Exactly solvable pieces for the spin-1 Heisenberg model on the doubly decorated body-centred cubic lattice, J = (1, 1)

Spins 1 sit on the infinite body-centred cubic lattice with two extra sites in a row on every bond. Its 3D cell has nine sites (A, B1 to B8), and B4(−1,−1,−1) is B4 shifted by (−1,−1,−1) cells. Each cell's twelve bonds form two symmetry classes:
class 1, J₁ = 1: A–B1, A–B2, A–B3, A–B4, A–B5, A–B6, A–B7, A–B8 (making eight-arm stars)
class 2, J₂ = 1: B1–B4(−1,−1,−1), B2–B3(1,0,0), B5–B8(0,1,0), B6–B7(0,0,−1) (making dimers)
H = Σ J Sᵢ·Sⱼ counts each bond once, with ħ = 1. Bound the ground-state energy per site, e.

Decimal bounds are rounded outwards (lower ones down, upper ones up). Gaps and percentages come from the printed numbers.

Let cₖ be the mean of ⟨S·S⟩ over class k. The classes have 8/9 and 4/9 bonds per site, so e = (8/9)c₁ + (4/9)c₂. An operator inequality on a small piece, averaged over its symmetry copies, constrains c₁ and c₂ in any state. Minimizing e under such constraints gives a lower bound. A piece's sites are numbered as listed, and a sum of spins shares its letter with its quantum number.

Single bonds allow −2 ≤ c₁, c₂ ≤ 1, so e ≥ −8/3, with the optimum c = (−2, −2).

Stars.
(a) On the two-arm star {B1, A, B4(−1,−1,−1)}, K = S₂+S₃ and T = S₁+K give S₁·K = (1/2)T(T+1) − (1/2)K(K+1) − 1, with minimum −3 at (K, T) = (2, 1) (next −2 at (1, 0), then −1 at (1, 1) and (2, 2)). Its bonds 1–2 (class 1) and 1–3 (class 2) give c₁ + c₂ ≥ −3, which the last optimum's −4 violates.
(b) On the eight-arm star {A, B1, B2, B3, B4, B5, B6, B7, B8}, K = S₂+…+S₉ and T = S₁+K give S₁·K = (1/2)T(T+1) − (1/2)K(K+1) − 1, with minimum −9 at (K, T) = (8, 7) (next −8 at (7, 6), then −7 at (6, 5)). Its eight bonds of class 1 give 8c₁ ≥ −9, which the last optimum's −16 violates.
By (a) and (b), e = (4/9)(c₁ + c₂) + (1/18)(8c₁) ≥ −4/3 − 1/2 = −11/6, now at c = (−9/8, −15/8).

Trial states give upper bounds.
Put B1, B2, B3, B4, B5, B6, B7 and B8 down and A up, reversing with each step along the first, second or third axis. Then 8 of 8 and 4 of 4 bonds are antiparallel, so c = (−1, −1) and e ≤ −4/3 < −1.3333.
On each antiparallel bond, with i up and j down, now apply exp(−2iθ SˣᵢSʸⱼ), and write s = sin θ, u = cos θ. These gates commute, and a partner of spin S shortens a site's mean spin by u^(2S). Summing 2S over a site's partners gives m = 16 (A) and 4 (B1, B2, B3, B4, B5, B6, B7, B8). With g = uᵐ⁻¹, a gated bond's ⟨S·S⟩ is multiplied by gᵢgⱼ + s(gᵢ + gⱼ):
  c₁ = −u¹⁸ − su³ − su¹⁵
  c₂ = −u⁶ − 2su³
At s = 0.13, c ≈ (−1.0989, −1.2036) and e ≤ −1.5117.

Each row keeps the pieces above it, except in the last column. Gaps run from the exact fractions above to the −1.5117 of the gated state, relative to its magnitude.
pieces added | inequalities kept for these pieces (the strongest for each left side) | e ≥ | gap | e ≥ from these and single bonds
single bonds | 4 | −2.6667 | 76% | −2.6667
stars | 2 | −1.8334 | 21% | −1.8334

So −1.8334 ≤ e ≤ −1.5117. The gated state leaves slack 0.6975 in (a) and 0.2088 in (b). Multiplied by 4/9 and 1/18, that is 96% and 4% of the gap of 0.3217. With e ≤ −1.5117, the inequalities above force −1.125 ≤ c₁ ≤ −0.700; c₂ ≤ −1.151. Separable pairs have c₂ ≥ −1, so there are entangled bonds in class 2.